A nuclear rotor with two frozen quasiparticles at spin 17: bounds from sums of squares

A rigid core with rotational constants a_k = 1, 4, 4 carries a fixed angular momentum j = (11/2, 0, 9/2). Its energy is Σ a_k (S_k − j_k)², less the constant 111.25. On the 35 states of S = 17, with [S_x, S_y] = iS_z,
H = S_x² + 4 S_y² + 4 S_z² − 11 S_x − 36 S_z.
Bound the lowest eigenvalue E.

Bounds are rounded outwards (lower ones down, upper ones up). Gaps and percentages come from the printed numbers, unless stated otherwise.

A coherent state along the unit vector n has ⟨S_x²⟩ = 280.5 n_x² + 8.5, so ⟨H⟩ = 280.5 n_x² + 1122 n_y² + 1122 n_z² − 187 n_x − 612 n_z + 76.5. At n = (√0.894375, 0, 0.325), E ≤ 70.1350. At the unrounded minimum the curvatures of ⟨H⟩/S are 100.150 and 110.633, so harmonic fluctuations would lower its 70.13476 by (√110.633 − √100.150)²/4, to 70.06955 (uncertified). With m the projection on the unrounded best n, the states m = 16 and 15 lie 105 and 206 above m = 17, and |⟨17|H|15⟩| ≈ 3.76. Mixing m ≥ 15 gives E ≤ 70.06583 and m ≥ 13 gives E ≤ 70.06534.

Berezin–Lieb. H is an integral over coherent-state projectors, which resolve the identity, of a function found by S_x → 18 n_x and S_x² → 18·18.5 n_x² − 9. So E is at least that function's minimum on the sphere. The function is 333 n_x² + 1332 n_y² + 1332 n_z² − 198 n_x − 648 n_z − 81. Adding −229.437 (n² − 1) and completing squares, E ≥ −81 + 229.437 − 99²/103.563 − 324²/1102.563 ≥ −41.4120.

Real squares. Adding −0.67 times the Casimir S_x² + S_y² + S_z² = 306 gives H − 205.02 = 0.33 S_x² + 3.33 S_y² + 3.33 S_z² − 11 S_x − 36 S_z. Completing each square, E ≥ 205.02 − 5.5²/0.33 − 18²/3.33 ≥ 16.0560. Equality would need the sharp values S_x ≈ 16.7, S_y = 0 and S_z ≈ 5.41, against ΔS_y ΔS_z ≥ |⟨S_x⟩|/2 ≈ 8.35.

Complex squares are positive too, and bring in the commutators:
A = 0.2418 S_x + 0.08298 iS_y − 3.886235, A†A = 0.05846724 S_x² + 0.0068856804 S_y² − 1.879383246 S_x − 0.020064564 S_z + 15.102822475225,
B = 3.2418 S_z − 3.22753 iS_y − 17.95851, B†B = 10.4169499009 S_y² + 10.50926724 S_z² − 10.463006754 S_x − 116.435795436 S_z + 322.5080814201.
With −0.7582 times the Casimir,
H − 232.0092 = 0.2418 S_x² + 3.2418 S_y² + 3.2418 S_z² − 11 S_x − 36 S_z = A†A/0.2418 + B†B/3.2418 + r S_y² − 3.886235²/0.2418 − 17.95851²/3.2418,
where r = 3.2418 − 0.08298²/0.2418 − 3.22753²/3.2418 ≈ 4.3×10⁻⁷ > 0. So E ≥ 232.0092 − 3.886235²/0.2418 − 17.95851²/3.2418 ≥ 70.06496.

Diagonalization gives E ≤ 70.065336, which is about 0.0694 below the best coherent state's 70.13476. Gaps are shares of that 0.0694. The ground state's unrounded moments give ⟨A†A/0.2418⟩ ≈ 0.00037, ⟨B†B/3.2418⟩ ≈ 5.9×10⁻⁶ and ⟨r S_y²⟩ ≈ 3.4×10⁻⁶. The harmonic estimate is too high by 6.1%. The best sums of squares of polynomials of degree d in the spin give these bounds, beside the (uncertified) moments of their dual solutions. Each row has its own certificate, which isn't printed, so d = 1 can beat the rounded squares above.
d | operators | E ≥ | gap | ⟨S_x²⟩ | ⟨S_y²⟩ | ⟨S_z²⟩ | ⟨S_x⟩ | ⟨S_z⟩ | time
1 | 4 | 70.064964 | 0.54% | 259.24 | 8.07 | 38.69 | 16.07 | 5.54 | 20 ms
2 | 9 | 70.065335 | 0.0014% | 259.24 | 8.07 | 38.69 | 16.07 | 5.54 | 70 ms
exact | – | 70.065335 | – | 259.24 | 8.07 | 38.69 | 16.07 | 5.54 | –

For other spins, with the linear terms multiplied by S/17, the energy, that scale and each method's gap are below. The row S = 17 uses the figures above, and the others unrounded ones.
S | E ≤ | scale | Berezin–Lieb | real squares | d = 1 | d = 2
4 | 15.5592 | 0.0270 | 105702% | 46589% | 5620% | 0.88%
17/2 | 33.8000 | 0.0401 | 142737% | 67110% | 0.72% | ≤0.01%
17 | 70.0654 | 0.0694 | 160630% | 77823% | 0.54% | 0.0014%
34 | 149.7384 | 0.130 | 169789% | 83533% | 0.31% | ≤0.01%
68 | 337.6686 | 0.250 | 174477% | 86510% | 0.16% | ≤0.01%